Glauber dynamics of the Blume–Capel model on the diamond lattice

Every site of the diamond lattice (each site has 4 neighbours) has a spin +, 0 or −. A configuration's weight has a factor 3/4 per bond that is ++ or −− (its inverse if +−) and 2 per nonzero spin. At rate 1 each site is redrawn given the rest. Bound the generator's least nonzero decay rate Δ, for all large periodic systems whose sides are multiples of 6 cells.

All bounds and ranges are rounded outwards (lower limits down, upper ones up). The percentage width comes from the printed bounds.

Dobrushin's bound. A one-site difference between two coupled copies heals at rate 1. It spreads to a neighbour no faster than its influence, the total variation by which it changes that neighbour's law. So Δ ≥ 1 − Σ influence. Throughout, outside neighbours are treated as independent, even if shared or adjacent, which only adds cases. A site's law, as one neighbour (the partner) changes, with one row for each value of its odds, up to symmetry:
other neighbours | odds +:0:− without the partner | odds if the partner is +, 0, − | influence (decimals rounded up)
+0− | 2:1:2 | 9:6:16, 2:1:2, 16:6:9 | 7/31
++− | 9:6:16 | 81:72:256, 9:6:16, 2:1:2 | 462/2045
++0 | 81:72:256 | 729:864:4096, 81:72:256, 9:6:16 | 0.2039
+++ | 729:864:4096 | 6561:10368:65536, 729:864:4096, 81:72:256 | 0.1688
With the largest influences rounded up, 1 − (4·0.226) gives Δ ≥ 0.096.

Pairs. Minus the generator is a sum H of projectors hₓ = 1 − (conditional average over site x), which commute unless adjacent, so H² ≥ H + Σ{h,h′} over bonds. Also {h,h′} ≥ −c(h + h′), with c the two sites' maximal correlation given the rest. The largest distinct values:
their odds without each other | joint weights | c²
81:72:256, 9:6:16 | [[729,648,2304], [864,576,1536], [4096,2048,4096]] | 0.0396
81:72:256, 2:1:2 | [[729,486,1296], [864,432,864], [4096,1536,2304]] | 0.0413
9:6:16, 9:6:16 | [[81,72,256], [72,48,128], [256,128,256]] | 0.0460
9:6:16, 2:1:2 | [[81,54,144], [72,36,72], [256,96,144]] | 0.0483
9:6:16, 16:6:9 | [[162,81,162], [144,54,81], [512,144,162]] | 0.0455
2:1:2, 2:1:2 | [[9,6,16], [6,3,6], [16,6,9]] | 49/961
So c ≤ 7/31. Then 1 − (4·7/31) gives Δ ≥ 3/31.

The coefficient of h may depend on the other sites, which h leaves alone. An exact check shows {h,h′} + ah + a′h′ ≥ 0 with these a, listed by the site's odds without its partner, for partner +, 0, −:
729:864:4096 → 0.21, 0.162, 0.136; 4096:864:729 → 0.136, 0.162, 0.21; 81:72:256 → 0.226, 0.185, 0.175; 256:72:81 → 0.175, 0.185, 0.226; 9:6:16 → 0.234, 0.203, 0.21; 16:6:9 → 0.21, 0.203, 0.234; 2:1:2 → 0.231, 0.21, 0.231
Over its bonds, a site's a add up, for example, to 0.136 + 3·0.234 = 0.838 amid +++−; 2·0.185 + 2·0.234 = 0.838 amid ++00; 0.175 + 0.203 + 2·0.231 = 0.84 amid ++0−; 2·0.21 + 2·0.21 = 0.84 amid ++−−; 0.21 + 0.21 + 2·0.21 = 0.84 amid +00−; 0.175 + 0.203 + 2·0.231 = 0.84 amid +0−−; 0.136 + 3·0.234 = 0.838 amid +−−−. The largest possible sum is 0.84, so Δ ≥ 0.16.

Clusters. A semidefinite program shares the products in H² among the bonds and the connected sets of k sites, so that each set's Σb{h,h′} + Σah is ≥ 0 for every boundary. Then Δ ≥ 1 − Σa, summed over the sets that contain a site.
k | shapes | boundary cases | Δ ≥ (each a constant) | Δ ≥ (each a depends on the neighbours) | unknowns in the latter | seconds
2 | 1 | 28 | 0.0967 | 0.163 | 21 | 0.05
3 | 1 | 168 | 0.116 | 0.179 | 74 | 3
Without the positive products of non-neighbours, k = 3 gives 0.175.

Upper bound. Δ ≤ ⟨H²⟩/⟨H⟩ for any test function. Take Σεₓuₓ, with u = 1, 0, −1 on +, 0, − and ε alternating in sign. With dₓ = hₓuₓ, the ratio is 1 + 2Σ_bonds Re(ε*ε′)⟨dd′⟩/Σ_sites |ε|²⟨d²⟩. Each average lies between its extremes over all boundary conditions of a surrounding patch:
patch | ⟨d²⟩ | ⟨dd′⟩ | Δ ≤
8 sites (0.03 s) | 0.558 to 0.708 | 0.098 to 0.143 | 0.447
10 sites (0.4 s) | 0.569 to 0.705 | 0.1 to 0.143 | 0.433
Per cell, the last is 1 + (−8·0.1)/(2·0.705). So 0.179 ≤ Δ ≤ 0.433, a width of 59% of the upper bound.